Two-dimensional LiB⁷⁺ at a bond length of 0.5, odd in x: bounding the mean square of z from both sides by a moment bootstrap

An electron moves in the xz plane around two fixed nuclei on the z axis: A, of charge 5, at z = −0.25, and B, of charge 3, at z = 0.25. The boron nucleus is A, not B. The electron's distances are a from A and b from B. E is the lowest level that is odd in x. In atomic units, without the constant Coulomb energy between A and B,
  H = −∇²/2 + V, with V = −5/a − 3/b.
Take it as known from a trial state that E ≤ −10.76672. The trial state's other means are not bounds, however. The task is to bound the mean square of z in the exact state, without a basis set.

Use the elliptic coordinates λ = 2(a + b) and μ = 2(a − b), and let p = λ² − μ², so that λ ≥ 1, −1 ≤ μ ≤ 1 and V = 8μ/p − 32λ/p. The lowest state is unique and has no nodes beyond those that its symmetry forces, so it is χ times a function of λ and μ, where χ = x. As ∇²χ = 0, ∇²(χf) = χΔf, where Δf = ∇²f + 2∇χ·∇f/χ. Then
  |∇λ|² = 16(λ² − 1)/p, |∇μ|² = 16(1 − μ²)/p, ∇λ·∇μ = 0, Δλ = 48λ/p, Δμ = −48μ/p.
The quantity to bound is the mean of O = λ²μ²/16. In the trial state, which comes from a large variational calculation, this mean is about 0.099 (computed).

Let ψ be the lowest state, ⟨X⟩ the mean of X with weight |ψ|², and g = ∇ ln(ψ/χ). For any function f, ⟨f(H − E)⟩ = 0, which after integrating by parts reads
  ⟨f|g|²/2 + f(V − E) − Δf/4⟩ = 0.
For any vector field Y, integrating by parts gives
  ⟨Y·g + div Y/2⟩ = 0,
where div includes the weight |χ|², so that div(h∇v) = ∇h·∇v + hΔv. Here Y and ∇f must stay bounded near the charges, have no jumps, and grow at most like a power, so that no boundary term is left. The bootstrap keeps a few of these identities, forgets that they come from a wave function, and allows any probability distribution of the configuration and of g that satisfies them. The bound is the most extreme mean of any allowed distribution. An identity that this distribution already satisfies can't improve it alone. One that it violates may not either, if other distributions tie with it. To prove a bound, add the identities with multipliers, so that f and Y become sums. Completing the square in g gives
  ⟨f(V − E) − Δf/4 + div Y/2 − |Y|²/(2f)⟩ ≤ 0, provided that f ≥ 0.
As f ≥ 0, this stays true with E raised to −10.76672. Call the function in these brackets U. Then if O + U ≥ C everywhere, ⟨O⟩ ≥ C, and if O − U ≤ C everywhere, ⟨O⟩ ≤ C. “Proved” means that this was verified rigorously for all configurations by Bernstein subdivision. Proved bounds are rounded outwards. Limits are for ε → 0⁺, and a vanishing probability can still add to a mean that is large there. The distributions are rounded, so they meet even the kept identities only to within about 3% of their terms.

Each round scans a list of 26 simple identities (27 for the upper bound) for single additions, taking each f with its matching Y. It also looks for groups, by adding all the identities up to some degree and, if they gain, dropping the least useful in turn. It sets aside additions that gain too little, are numerically doubtful, or would bring more than 6 new identities or 14 in all. Of the rest it keeps the one with the largest estimate of ln(old gap/new gap)/(n + 1), even if another has a better bound. Here n is the number of identities added, and the gap is to the trial state's mean of O. Any other additions shown are picked afterwards, and only if their bounds are worse and don't nearly tie. The tests on the distributions also come afterwards, and play no part in the choice.

First the lower bound. Start with (1) and (2):
  (1) f = 1: ⟨|g|²⟩/2 + 8⟨μ/p⟩ − 32⟨λ/p⟩ − E = 0.
  (2) Y = ∇λ: ⟨∇λ·g⟩ + 24⟨λ/p⟩ = 0.
These alone give nothing beyond the range of O itself (computed).

Round 1. Some of the candidate identities:
  (3) Y = ∇μ: ⟨∇μ·g⟩ − 24⟨μ/p⟩ = 0.
  (4) Y = μ∇μ: ⟨μ∇μ·g⟩ + 8⟨1/p⟩ − 32⟨μ²/p⟩ = 0.
  (5) f = λ: ⟨λ|g|²⟩/2 − 12⟨λ/p⟩ − 32⟨λ²/p⟩ + 8⟨λμ/p⟩ − E⟨λ⟩ = 0.
  (6) f = μ²: ⟨μ²|g|²⟩/2 − 8⟨1/p⟩ + 32⟨μ²/p⟩ − 32⟨λμ²/p⟩ + 8⟨μ³/p⟩ − E⟨μ²⟩ = 0.
  (7) Y = μ²∇μ: ⟨μ²∇μ·g⟩ + 16⟨μ/p⟩ − 40⟨μ³/p⟩ = 0.
  (8) f = λ²: ⟨λ²|g|²⟩/2 + 8⟨1/p⟩ − 32⟨λ²/p⟩ − 32⟨λ³/p⟩ + 8⟨λ²μ/p⟩ − E⟨λ²⟩ = 0.
  (9) Y = λ∇λ: ⟨λ∇λ·g⟩ + 32⟨λ²/p⟩ − 8⟨1/p⟩ = 0.
Adding identities to those kept so far would give (computed):
  (3), (4), (5), (6), (7) and (8): ⟨O⟩ ≥ 0.060
  (5) and (9): no gain (meaning under about 1% of what is left to gain)
  (4): no gain
Keep (3), (4), (5), (6), (7) and (8). Leaving one of them out would give, for example (computed):
  (3), (4), (5), (6) and (8) alone: ⟨O⟩ ≥ 0.031
  (3), (4), (5), (6) and (7) alone: ⟨O⟩ ≥ 0.034
With f = 0.3123 − 0.024λ + 0.003λ² − 0.043μ² and Y = 0.285∇λ + (0.102 − 0.1μ − 0.026μ²)∇μ, ⟨O⟩ ≥ 0.058 is proved.
The allowed distribution with the smallest ⟨O⟩ is about this one (computed), which no wave function has:
  probability 0.31 at λ = 3.46, μ = 0.02 (0.86 from B), with g = −1.07∇λ − 0.377∇μ
  probability 0.3 at λ = 1.4, μ = −0.48 (0.23 from A), with g = −1.04∇λ − 0.524∇μ
  probability 0.28 at λ = 1.82, μ = 0.54 (0.32 from B), with g = −1.07∇λ − 0.15∇μ
  probability 0.11 at λ = 2.25, μ = −1 (on the axis, 0.31 from A), with g = −1.24∇λ − 0.764∇μ

Round 2. Some of the candidate identities, tested on this distribution with E = −10.76672:
  (10) Y = λμ²∇λ: ⟨λμ²∇λ·g⟩ + 32⟨λ²μ²/p⟩ − 8⟨μ²/p⟩ = 0.
    Here the left side is −7.76 + 9.76 − 0.75 ≈ 1.25.
  (11) Y = λ∇μ: ⟨λ∇μ·g⟩ − 24⟨λμ/p⟩ = 0.
    Here the left side is −2.39 + 2.03 ≈ −0.36.
  (9) as above.
    Here the left side is −32.3 + 35.0 − 2.6 ≈ 0.1.
  (12) f = λμ²: ⟨λμ²|g|²⟩/2 − 8⟨λ/p⟩ + 20⟨λμ²/p⟩ − 32⟨λ²μ²/p⟩ + 8⟨λμ³/p⟩ − E⟨λμ²⟩ = 0.
    Here the left side is 4.66 − 4.50 + 3.32 − 9.76 − 0.49 + 5.31 ≈ −1.46.
  (13) f = μ: ⟨μ|g|²⟩/2 + 12⟨μ/p⟩ − 32⟨λμ/p⟩ + 8⟨μ²/p⟩ − E⟨μ⟩ = 0.
    Here the left side is −1.07 − 0.72 + 2.71 + 0.75 − 1.04 ≈ 0.63.
  (14) Y = μ∇λ: ⟨μ∇λ·g⟩ + 24⟨λμ/p⟩ = 0.
    Here the left side is 1.43 − 2.03 ≈ −0.60.
Adding identities to those kept so far would give (computed):
  (11): ⟨O⟩ ≥ 0.061
  (9): ⟨O⟩ ≥ 0.060
  (10) and (12): ⟨O⟩ ≥ 0.074
  (13) and (14): ⟨O⟩ ≥ 0.060
Keep (10) and (12). Leaving one of them out would give, for example (computed):
  (10) alone: ⟨O⟩ ≥ 0.070
  (12) alone: ⟨O⟩ ≥ 0.073
With f = 0.2742 − 0.014λ + 0.0016λ² + 0.007μ² − 0.027λμ² and Y = (0.266 − 0.014λμ²)∇λ + (0.09 − 0.088μ − 0.025μ²)∇μ, ⟨O⟩ ≥ 0.073 is proved.
The allowed distribution with the smallest ⟨O⟩ is about this one (computed), which no wave function has:
  probability 0.381 at λ = 1.84, μ = 0.34 (0.38 from B), with g = −1.06∇λ − 0.23∇μ
  probability 0.29 at λ = 1.48, μ = −0.63 (0.21 from A), with g = −1.06∇λ − 0.556∇μ
  probability 0.23 at λ = 3.45, μ = 0.04 (0.85 from B), with g = −1.09∇λ − 0.353∇μ
  probability 0.074 at λ = 3.2, μ = 1 (on the axis, 0.55 from B), with g = −1.33∇λ + 0.14∇μ
  probability 0.025 at λ = 2.31, μ = 0.47 (0.46 from B), with g = −1.09∇λ − 0.18∇μ
  probability 0.012ε at λ = 1, μ = ε − 1 (at A), with g = −1.04∇λ − 0.633∇μ

Round 3. Some of the candidate identities, tested on this distribution with E = −10.76672:
  (15) Y = λ²∇μ: ⟨λ²∇μ·g⟩ − 24⟨λ²μ/p⟩ = 0.
    Here the left side is −4.54 − 0.20 ≈ −4.74.
  (16) Y = λμ∇μ: ⟨λμ∇μ·g⟩ + 8⟨λ/p⟩ − 32⟨λμ²/p⟩ = 0.
    Here the left side is 0.54 + 4.51 − 4.93 ≈ 0.12.
  (13) as above.
    Here the left side is 0.85 − 0.69 + 1.61 + 0.74 + 0.45 ≈ 2.96.
  (14) as above.
    Here the left side is −1.44 − 1.21 ≈ −2.65.
  (17) Y = λ²∇λ: ⟨λ²∇λ·g⟩ + 40⟨λ³/p⟩ − 16⟨λ/p⟩ = 0.
    Here the left side is −84.9 + 94.9 − 9.0 ≈ 1.0.
Adding identities to those kept so far would give (computed):
  (15): ⟨O⟩ ≥ 0.0807
  (16): ⟨O⟩ ≥ 0.0759
  (13) and (14): ⟨O⟩ ≥ 0.0796
  (17): ⟨O⟩ ≥ 0.0775
Keep (15). With f = 0.2848 − 0.016λ + 0.002λ² + 0.0154μ² − 0.029λμ² and Y = (0.275 − 0.013λμ²)∇λ + (0.1 − 0.082μ − 0.002λ² − 0.02μ²)∇μ, ⟨O⟩ ≥ 0.08 is proved.
The allowed distribution with the smallest ⟨O⟩ is about this one (computed), which no wave function has:
  probability 0.364 at λ = 1.63, μ = −0.58 (0.26 from A), with g = −1.06∇λ − 0.535∇μ
  probability 0.32 at λ = 3.23, μ = −0.24 (0.75 from A), with g = −1.09∇λ − 0.391∇μ
  probability 0.26 at λ = 1.57, μ = 0.44 (0.28 from B), with g = −1.05∇λ − 0.21∇μ
  probability 0.032 at λ = 3.5, μ = −1 (on the axis, 0.63 from A), with g = −1.37∇λ − 0.822∇μ
  probability 0.024 at λ = 3.3, μ = 1 (on the axis, 0.58 from B), with g = −1.34∇λ + 0.14∇μ
  probability 0.021ε at λ = 1, μ = ε − 1 (at A), with g = −1.02∇λ − 0.622∇μ

Round 4. Some of the candidate identities, tested on this distribution with E = −10.76672:
  (16) as above.
    Here the left side is 0.77 + 4.51 − 4.96 ≈ 0.32.
  (14) as above.
    Here the left side is 2.72 − 2.53 ≈ 0.19.
  (17) as above.
    Here the left side is −85.8 + 95.3 − 9.0 ≈ 0.5.
Adding identities to those kept so far would give (computed):
  (16): ⟨O⟩ ≥ 0.0852
  (14): no gain
  (17): no gain
Keep (16). With f = 0.286 − 0.015λ + 0.002λ² + 0.037μ² − 0.033λμ² and Y = (0.2825 − 0.013λμ²)∇λ + (0.1024 − 0.1036μ − 0.0023λ² + 0.02λμ − 0.015μ²)∇μ, ⟨O⟩ ≥ 0.0845 is proved.

Now the upper bound. Start with (1) and (2).
No bound is found with these alone, so the search first adds (8) and (17).
With f = 0.01λ² − 0.008 and Y = (0.009 + 0.007λ²)∇λ, ⟨O⟩ ≤ 0.64 is proved.
The allowed distribution with the largest ⟨O⟩ is about this one (computed), which no wave function has:
  probability 0.75 at λ = 3.6, μ = −1 (on the axis, 0.65 from A), with g = −0.82∇λ
  probability 0.25 at λ = 1.19, μ = −1 (on the axis, 0.048 from A), with g = −3.07∇λ

Round 1. Some of the candidate identities, tested on this distribution with E = −10.76672:
  (11) as above.
    Here the left side is 0 + 22.6 ≈ 22.6.
  (3) as above.
    Here the left side is 0 + 15.9 ≈ 15.9.
  (16) as above.
    Here the left side is 0 + 7.5 − 30.1 ≈ −22.6.
  (18) Y = λ²μ∇μ: ⟨λ²μ∇μ·g⟩ + 8⟨λ²/p⟩ − 32⟨λ²μ²/p⟩ = 0.
    Here the left side is 0 + 13.3 − 53.2 ≈ −39.9.
Adding identities to those kept so far would give (computed):
  (11): ⟨O⟩ ≤ 0.59
  (3): ⟨O⟩ ≤ 0.60
  (16): ⟨O⟩ ≤ 0.34
  (18): ⟨O⟩ ≤ 0.29
Keep (18). With f = 0.0098λ² − 0.004 and Y = (0.01 + 0.007λ²)∇λ − 0.014λ²μ∇μ, ⟨O⟩ ≤ 0.288 is proved.
The allowed distribution with the largest ⟨O⟩ is about this one (computed), which no wave function has:
  probability 0.9 at λ = 1.7, μ = −0.6 (0.28 from A), with g = −1.24∇λ − 0.998∇μ
  probability 0.1 at λ = 6, μ = −1 (on the axis, 1.3 from A), with g = −0.751∇λ − 1.44∇μ

Round 2. Some of the candidate identities, tested on this distribution with E = −10.76672:
  (3) as above.
    Here the left side is −3.64 + 5.19 ≈ 1.55.
  (9) as above.
    Here the left side is −29.9 + 36.2 − 2.9 ≈ 3.4.
  (4) as above.
    Here the left side is 2.18 + 2.87 − 4.19 ≈ 0.86.
Adding identities to those kept so far would give (computed):
  (3): ⟨O⟩ ≤ 0.263
  (9): ⟨O⟩ ≤ 0.252
  (3) and (9): ⟨O⟩ ≤ 0.230
  (4): ⟨O⟩ ≤ 0.277
Keep (3) and (9). With f = 0.039 + 0.0107λ² and Y = (0.03 + 0.023λ + 0.005λ²)∇λ + (0.017 − 0.02λ²μ)∇μ, ⟨O⟩ ≤ 0.235 is proved.

Round 3. Some of the candidate identities:
  (19) f = λμ: ⟨λμ|g|²⟩/2 + 8⟨λμ²/p⟩ − 32⟨λ²μ/p⟩ − E⟨λμ⟩ = 0.
  (20) Y = λμ∇λ: ⟨λμ∇λ·g⟩ + 32⟨λ²μ/p⟩ − 8⟨μ/p⟩ = 0.
Adding identities to those kept so far would give (computed):
  (14): ⟨O⟩ ≤ 0.213
  (13) and (14): ⟨O⟩ ≤ 0.201
  (5): ⟨O⟩ ≤ 0.225
  (19) and (20): ⟨O⟩ ≤ 0.195
Keep (19) and (20). Leaving one of them out would give, for example (computed):
  (19) alone: ⟨O⟩ ≤ 0.217
  (20) alone: ⟨O⟩ ≤ 0.222
With f = 0.026 + 0.01231λ² − 0.014λμ and Y = (0.021 + 0.02λ + 0.008λ² − 0.016λμ)∇λ + (0.015 − 0.02λ²μ)∇μ, ⟨O⟩ ≤ 0.2 is proved.
The allowed distribution with the largest ⟨O⟩ is about this one (computed), which no wave function has:
  probability 0.733 at λ = 1.94, μ = −0.34 (0.40 from A), with g = −1.23∇λ − 0.498∇μ
  probability 0.1 at λ = 1.98, μ = 0.43 (0.39 from B), with g = −1.26∇λ + 0.3∇μ
  probability 0.072 at λ = 4.2, μ = −1 (on the axis, 0.80 from A), with g = −1.04∇λ − 1.22∇μ
  probability 0.063 at λ = 4.8, μ = 1 (on the axis, 0.95 from B), with g = −0.926∇λ + 1.84∇μ
  probability 0.032 at λ = 1, μ = 0.76 (between A and B, 0.060 from B), with g = −1.33∇λ + 0.0072∇μ
  probability 0.11ε at λ = 1, μ = ε − 1 (at A), with g = −1.24∇λ − 0.669∇μ

Round 4. Some of the candidate identities, tested on this distribution with E = −10.76672:
  (13) as above.
    Here the left side is −2.16 − 0.67 + 3.57 + 1.07 − 2.06 ≈ −0.25.
  (14) as above.
    Here the left side is 3.30 − 2.68 ≈ 0.62.
  (4) as above.
    Here the left side is 0.53 + 2.93 − 4.29 ≈ −0.83.
  (7) as above.
    Here the left side is −0.14 − 0.89 + 1.16 ≈ 0.13.
  (16) as above.
    Here the left side is 1.03 + 4.84 − 5.94 ≈ −0.07.
  (5) as above.
    Here the left side is 20.4 − 7.3 − 36.3 − 0.9 + 24.3 ≈ 0.2.
Adding identities to those kept so far would give (computed):
  (13) and (14): ⟨O⟩ ≤ 0.194
  (4), (7) and (16): ⟨O⟩ ≤ 0.137
  (5): ⟨O⟩ ≤ 0.194
Keep (4), (7) and (16). Leaving one of them out would give, for example (computed):
  (4) and (16) alone: ⟨O⟩ ≤ 0.154
With f = 0.5798 + 0.0068λ² − 0.017λμ and Y = (0.5727 + 0.044λ − 0.00004λ² − 0.02λμ)∇λ + (0.215 − 0.3μ + 0.15λμ − 0.03μ² − 0.058λ²μ)∇μ, ⟨O⟩ ≤ 0.14 is proved.

Together, 0.0845 ≤ ⟨O⟩ ≤ 0.14.